The saturation field of the spin-½ XXZ chain

Each site n ∈ ℤ has a spin Sₙ of length ½ (ħ = 1), and

H = H₀ − h Sᶻ_total, with H₀ = Σₙ [SˣₙSˣₙ₊₁ + SʸₙSʸₙ₊₁ + 0.5 SᶻₙSᶻₙ₊₁].

Bracket h_sat, the least h at which the polarized state is a ground state.

Upper bounds are rounded up, after adding a tiny safety margin.

The polarized state has ⟨H₀⟩ = 0.125 per site. A magnon (one spin lowered by a step) of momentum k costs h + T(k), with T(k) = −0.5 + cos k.

With u = cos k, h + T = h + u − 0.5. This is h + 0.5 at k = 0 and h − 1.5 at k = π. Over all k, the largest root in h occurs at k = π. Below it a magnon lowers the energy, so h_sat ≥ h₁ = 1.5, where h + T = u + 1.

For each spin let ν = ½ − Sᶻ and β = S⁺. Then, summing the quadratic form over sites, H = const + β†(h + T)β + V, with

V = Σₙ 0.5 νₙνₙ₊₁.

At h = 1.5, with |A|² = A†A, β†(h + T)β = Σₙ [(1/2) |S⁺ₙ + S⁺ₙ₊₁|²]. Every part is nonnegative at h₁, so h_sat = h₁ exactly.

For comparison, H is the sum of the translates of

K = Sˣ₁Sˣ₂ + Sʸ₁Sʸ₂ + (1/2) Sᶻ₁Sᶻ₂ − h[(1/2) (Sᶻ₁ + Sᶻ₂)],

whose polarized state lies below all its states with 1 and 2 magnons beyond h ≈ 1.50000 and 0.000, so h_sat ≤ 1.50001.

With coupling g on SᶻₙSᶻₙ₊₁, the cluster S₁…S₄ confirms each h₁ as h_sat to 0.00001:

g | h₁ | reached at
−0.5 | 0.5 | k = π
0.25 | 1.25 | k = π
0.75 | 1.75 | k = π
1 | 2 | k = π
1.5 | 2.5 | k = π
2 | 3 | k = π